Glauber dynamics of a lattice gas on the sawtooth chain

Every site of the sawtooth chain (each base site has 2 base bonds and 2 slanted bonds; each tip site has 2 slanted bonds) has a particle (●) or none (○). A configuration's weight has a factor 1/3 per bond with both ends occupied, 2/3 per particle on base sites and 1/3 per particle on tip sites. At rate 1 each site is redrawn given the rest. Bound the generator's least nonzero decay rate Δ, for all large periodic systems whose length is a multiple of 6 cells.

All bounds and ranges are rounded outwards (lower limits down, upper ones up). The percentage width comes from the printed bounds.

Dobrushin's bound. A one-site difference between two coupled copies heals at rate 1. It spreads to a neighbour no faster than its influence, the total variation by which it changes that neighbour's law. So Δ ≥ 1 − Σ influence. Throughout, outside neighbours are treated as independent, even if shared or adjacent, which only adds cases. A site's law, as one neighbour (the partner) changes, with one row for each value of its odds:
other neighbours | odds ●:○ without the partner | P(●) if the partner is ●, ○ | influence
base site, base bond:
base ●, slanted ●● | 2:81 | 2/245, 2/83 | 324/20335
base ●, slanted ●○ | 2:27 | 2/83, 2/29 | 108/2407
base ●, slanted ○○ | 2:9 | 2/29, 2/11 | 36/319
base ○, slanted ○○ | 2:3 | 2/11, 2/5 | 12/55
base site, slanted bond:
base ●●, slanted ● | 2:81 | 2/245, 2/83 | 324/20335
base ●●, slanted ○ | 2:27 | 2/83, 2/29 | 108/2407
base ●○, slanted ○ | 2:9 | 2/29, 2/11 | 36/319
base ○○, slanted ○ | 2:3 | 2/11, 2/5 | 12/55
tip site, slanted bond:
slanted ● | 1:9 | 1/28, 1/10 | 9/140
slanted ○ | 1:3 | 1/10, 1/4 | 3/20
Here weighting base and tip sites 3:2 multiplies each term by the neighbour's weight over the site's, and 1 − max(2·12/55 + (4/3)·0.15, 3·12/55) gives Δ ≥ 19/55.

Pairs. Minus the generator is a sum H of projectors hₓ = 1 − (conditional average over site x), which commute unless adjacent, so H² ≥ H + Σ{h,h′} over bonds. Also {h,h′} ≥ −c(th + h′/t) for any t > 0, with c the two sites' maximal correlation given the rest. The largest distinct values:
bond | their odds without each other | joint weights | c²
base | 2:27, 2:3 | [[4,18], [162,243]] | 1944²/(22·405·166·261) = 1296/132385
base | 2:9, 2:9 | [[4,54], [54,243]] | 1944²/(58·297·58·297) = 1296/101761
base | 2:9, 2:3 | [[4,18], [54,81]] | 648²/(22·135·58·99) = 432/17545
base | 2:3, 2:3 | [[4,18], [18,27]] | 216²/(22·45·22·45) = 144/3025
slanted | 2:9, 1:9 | [[2,54], [27,243]] | 972²/(56·270·29·297) = 0.00725
slanted | 2:9, 1:3 | [[2,18], [27,81]] | 324²/(20·108·29·99) = 27/1595
slanted | 2:3, 1:9 | [[2,54], [9,81]] | 324²/(56·90·11·135) = 27/1925
slanted | 2:3, 1:3 | [[2,18], [9,27]] | 108²/(20·36·11·45) = 9/275
So c ≤ 12/55 on base bonds and 0.181 on slanted bonds. Then weighting base and tip sites 7:4 multiplies each term by the neighbour's weight over the site's, and 1 − max(2·12/55 + (8/7)·0.181, (7/2)·0.181) gives Δ ≥ 0.356.

The coefficient of h may depend on the other sites, which h leaves alone. An exact check shows {h,h′} + ah + a′h′ ≥ 0 with these a, listed by the site's odds without its partner, for partner ●, ○:
base site, base bond: 2:81 → 0.07, 0.02; 2:27 → 0.19, 0.05; 2:9 → 0.26, 0.11; 2:3 → 0.35, 0.18
base site, slanted bond: 2:81 → 0.2, 0.01; 2:27 → 0.17, 0.02; 2:9 → 0.23, 0.05; 2:3 → 0.29, 0.09
tip site, slanted bond: 1:9 → 0.27, 0.14; 1:3 → 0.4, 0.27
Over its bonds, a site's a add up, for example, to 0.05 + 0.26 + 0.02 + 0.23 = 0.56 amid base ●○, slanted ●○ (base); 0.11 + 0.35 + 2·0.05 = 0.56 amid base ●○, slanted ○○ (base); 2·0.05 + 2·0.23 = 0.56 amid base ○○, slanted ●● (base); 2·0.11 + 0.05 + 0.29 = 0.56 amid base ○○, slanted ●○ (base); 2·0.18 + 2·0.09 = 0.54 amid base ○○, slanted ○○ (base); 0.14 + 0.4 = 0.54 amid slanted ●○ (tip); 2·0.27 = 0.54 amid slanted ○○ (tip). The largest possible sum is 0.56, so Δ ≥ 0.44.

Clusters. A semidefinite program shares the products in H² among the bonds and the connected sets of k sites, so that each set's Σb{h,h′} + Σah is ≥ 0 for every boundary. Then Δ ≥ 1 − Σa, summed over the sets that contain a site.
k | shapes | boundary cases | Δ ≥ (each a constant) | Δ ≥ (each a depends on the neighbours) | unknowns in the latter | seconds
2 | 2 | 18 | 0.359 | 0.469 | 20 | 0.02
3 | 4 | 87 | 0.594 | 0.644 | 98 | 0.2
4 | 5 | 225 | 0.620 | 0.651 | 194 | 3
5 | 9 | 723 | 0.639 | 0.656 | 416 | 91
Without the positive products of non-neighbours, k = 5 gives 0.643.

Upper bound. Δ ≤ ⟨H²⟩/⟨H⟩ for any test function. Take Σεₓuₓ, with u = 1, 0 on ●, ○ and ε having phases in multiples of π/3 whose differences have mean cosine −1 on base bonds and 0 on slanted bonds (averaging over the pattern's symmetric images gives every such bond that mean), of size 4:1 on base and tip sites. With dₓ = hₓuₓ, the ratio is 1 + 2Σ_bonds Re(ε*ε′)⟨dd′⟩/Σ_sites |ε|²⟨d²⟩. Each average lies between its extremes over all boundary conditions of a surrounding patch:
patch | ⟨d²⟩ base | ⟨d²⟩ tip | ⟨dd′⟩ base | ⟨dd′⟩ slanted | Δ ≤
7 sites (0.02 s) | 0.157 to 0.182 | 0.137 to 0.144 | 0.025 to 0.0321 | 0.0212 to 0.025 | 0.739
10 sites (0.03 s) | 0.161 to 0.168 | 0.14 to 0.144 | 0.0256 to 0.0289 | 0.0219 to 0.023 | 0.711
14 sites (0.07 s) | 0.1652 to 0.1662 | 0.1417 to 0.1422 | 0.0265 to 0.0271 | 0.0225 to 0.0228 | 0.698
20 sites (1 s) | 0.16548 to 0.16556 | 0.14189 to 0.14192 | 0.02686 to 0.02689 | 0.02264 to 0.02266 | 0.693
Per cell, the last is 1 + (−32·0.02686)/(16·0.16556 + 0.14192). So 0.656 ≤ Δ ≤ 0.693, a width of 5.3% of the upper bound.